Free energy of the lattice gas on the hyperkagome lattice with two types of bond

The infinite hyperkagome lattice has sites A to F in each cell (x,y,z). With a bare letter meaning cell 0, the bonds of type 1 are the translates of A–B(1,0,0), A–C, A–D, A–F(0,0,−1), B–C, B–E, B–F(−1,0,−1), C–D and C–E; those of type 2 are the translates of D–E(0,−1,0), D–F and E–F(0,1,0). Each site holds n = 0 or 1 particles. The Boltzmann weight has a factor 2^(nᵢnⱼ) for each bond of type 1 and (1/2)^(nᵢnⱼ) for each bond of type 2. Z sums these weights on a box of N sites with free boundaries. Bound p = lim (ln Z)/N, which is −βf per site.

Bounds are rounded outwards (lower ones down, upper ones up). Gaps and percentages come from the printed numbers.

Give the states 0, 1 independent probabilities (1/9, 8/9) on A, B and C; (2/5, 3/5) on D, E and F. By Gibbs–Bogoliubov, p is at least any state's entropy plus its mean log weight, here 0.5109 + 0.9284 ln 2 + (9/50) ln(1/2), so p ≥ 1.0296.

Order the sites by z, then y, then x, then letter, and write the weight as a product of one factor W per site, which depends on that site and on a few earlier ones, its shield. Summing over the last site turns its W into a number R(shield), and so on backwards, so each site multiplies Z by between min R and max R. Moving a positive factor from some sites in one W to their translates in another leaves p unchanged, and can make R more even. Each site is numbered 0, and its shield 1, 2, … is the first k of its list, but always includes those before the semicolon, with which it interacts.
A: F(0,0,−1); E(0,−1,0), A(−1,0,0), F(−1,0,−1), E(1,−1,0), F(1,0,−1), F(0,1,−1), F(1,1,−1), F(−1,1,−1), F(−1,0,0)
B: A(−1,0,0), F(−1,0,−1); A, E(0,−1,0), F(0,1,−1), F(−1,1,−1), E(−1,0,0), F(−1,0,0), F(0,2,−1), F(1,1,−1)
C: B, A; E(0,−1,0), F(0,1,−1), F(−1,1,−1), F(−1,0,0), E(−1,0,0), F(0,2,−1), F(1,1,−1), E(1,−1,0)
D: C, A, E(0,−1,0); F(−1,0,0), F(−1,−1,0), E(1,−1,0), F(0,−1,0), F(1,−1,0), F(1,0,−1), F(−2,0,0)
E: C, B; F(0,1,−1), F(−1,1,−1), E(−1,0,0), F(0,2,−1), F(−1,0,0), F(1,1,−1), F(−1,2,−1), F(1,2,−1)
F: D, E(0,−1,0); F(−1,0,0), F(−1,−1,0), E(1,−1,0), F(0,−1,0), E, F(1,−1,0), F(1,0,−1), F(−2,0,0)

With nothing moved, only the sites that interact with site 0 matter.
A: W = 2^(n₀n₁), so R(0) = 2, R(1) = 1 + 2 = 3.
B: W = 2^(n₀n₁ + n₀n₂), so R(00) = 2, R(01) = R(10) = 1 + 2 = 3, R(11) = 1 + 4 = 5.
C: W = 2^(n₀n₁ + n₀n₂), so R(00) = 2, R(01) = R(10) = 1 + 2 = 3, R(11) = 1 + 4 = 5.
D: W = 2^(n₀n₁ + n₀n₂ − n₀n₃), so R(000) = R(011) = R(101) = 2, R(001) = 1 + 1/2 = 3/2, R(010) = R(100) = R(111) = 1 + 2 = 3, R(110) = 1 + 4 = 5.
E: W = 2^(n₀n₁ + n₀n₂), so R(00) = 2, R(01) = R(10) = 1 + 2 = 3, R(11) = 1 + 4 = 5.
F: W = (1/2)^(n₀n₁ + n₀n₂), so R(00) = 2, R(01) = R(10) = 1 + 1/2 = 3/2, R(11) = 1 + 1/4 = 5/4.
Hence 2 × 2 × 2 × 3/2 × 2 × 5/4 ≤ e^(6p) ≤ 3 × 5 × 5 × 5 × 5 × 2, and 0.566 ≤ p ≤ 1.372.

At k = 1, move factors from 1 of A to 0 of F; 1 of B to 0 of A; 2 of B to 0 of F; 2 of C to 0 of A; 1 of C to 0 of B; 1 of D to 0 of C; 2 of E to 0 of B; 1 of E to 0 of C; 1 of F to 0 of D and 2 of F to 0 of E.
A: W = 2^(n₀n₁) · (4/7)^(−2n₀ + n₁), so R(0) = 1 + 49/16 = 65/16, R(1) = 4/7 + 7/2 = 57/14.
B: W = 2^(n₀n₁ + n₀n₂) · (4/7)^(−n₀ + n₁ + n₂) · (3/2)^n₀, so R(00) = 1 + 21/8 = 29/8, R(01) = R(10) = 4/7 + 3 = 25/7, R(11) = 16/49 + 24/7 = 184/49.
C: W = 2^(n₀n₁ + n₀n₂) · (4/7)^(n₁ + n₂) · (8/5)^n₀ · (3/2)^n₀, so R(00) = 1 + 12/5 = 17/5, R(01) = R(10) = 4/7 + 96/35 = 116/35, R(11) = 16/49 + 768/245 = 848/245.
D: W = 2^(n₀n₁ + n₀n₂ − n₀n₃) · (5/8)^n₁ · (2/3)^n₀, so R(000) = R(011) = 1 + 2/3 = 5/3, R(001) = 1 + 1/3 = 4/3, R(010) = 1 + 4/3 = 7/3, R(100) = R(111) = 5/8 + 5/6 = 35/24, R(101) = 5/8 + 5/12 = 25/24, R(110) = 5/8 + 5/3 = 55/24.
E: W = 2^(n₀n₁ + n₀n₂) · (2/3)^(n₀ + n₁ + n₂), so R(00) = 1 + 2/3 = 5/3, R(01) = R(10) = 2/3 + 8/9 = 14/9, R(11) = 4/9 + 32/27 = 44/27.
F: W = (1/2)^(n₀n₁ + n₀n₂) · (7/4)^(2n₀) · (3/2)^(n₁ + n₂), so R(00) = 1 + 49/16 = 65/16, R(01) = R(10) = 3/2 + 147/64 = 243/64, R(11) = 9/4 + 441/256 = 1017/256.
Hence 65/16 × 25/7 × 116/35 × 25/24 × 14/9 × 243/64 ≤ e^(6p) ≤ 57/14 × 184/49 × 848/245 × 7/3 × 5/3 × 65/16, and 0.948 ≤ p ≤ 1.122.

Next, arbitrary moved factors are optimized for each side separately, the lower one by a local search. The upper bound is then the Markov entropy decomposition, which replaces the entropy per site by that of a site given its shield. Gaps are relative to Δ = p − 0.8664, the gain over uniformly random states, which is 0.178 at the midpoint of the best bounds.
k | shield states | p ≥ | p ≤ | gap/Δ | time
1 | 26 | 1.0415 | 1.0484 | 3.9% | 0.2 s
2 | 28 | 1.0424 | 1.0477 | 3.0% | 0.2 s
3 | 48 | 1.04409 | 1.04463 | 0.30% | 0.2 s
4 | 96 | 1.04430 | 1.04442 | 0.067% | 0.2 s
6 | 384 | 1.044354 | 1.044368 | 0.0079% | 0.6 s
8 | 1,536 | 1.0443606 | 1.0443627 | 0.0012% | 3 s
10 | 6,144 | 1.04436147 | 1.04436203 | 0.00031% | 36 s

The Bethe approximation, 1.044451, lies 0.050% of Δ above the best upper bound. At k = 6, the upper bound is 1.372 with nothing moved, 1.0583 with one-site factors, 1.044394 with pairs and 1.044368 with triples, as with all factors.

The local distribution that attains the k = 10 upper bound has, uncertified, ⟨nᵢnⱼ⟩ = 0.610 on type 1, ⟨nᵢnⱼ⟩ = 0.314 on type 2 and ⟨nᵢ⟩ = 0.728, against 0.619, 0.360 and 0.744 in the product state. With an added weight w^(nᵢ) for each site, the bounds on p are these.
w | product state ≥ | k = 6 ≥ | k = 6 ≤
4/5 | 0.868 | 0.887026 | 0.887052
7/8 | 0.932 | 0.948925 | 0.948945
10/11 | 0.959 | 0.975862 | 0.975880
1 | 1.029 | 1.044354 | 1.044368
11/10 | 1.101 | 1.1146262 | 1.1146349
8/7 | 1.130 | 1.1432779 | 1.1432855
5/4 | 1.199 | 1.2114550 | 1.2114604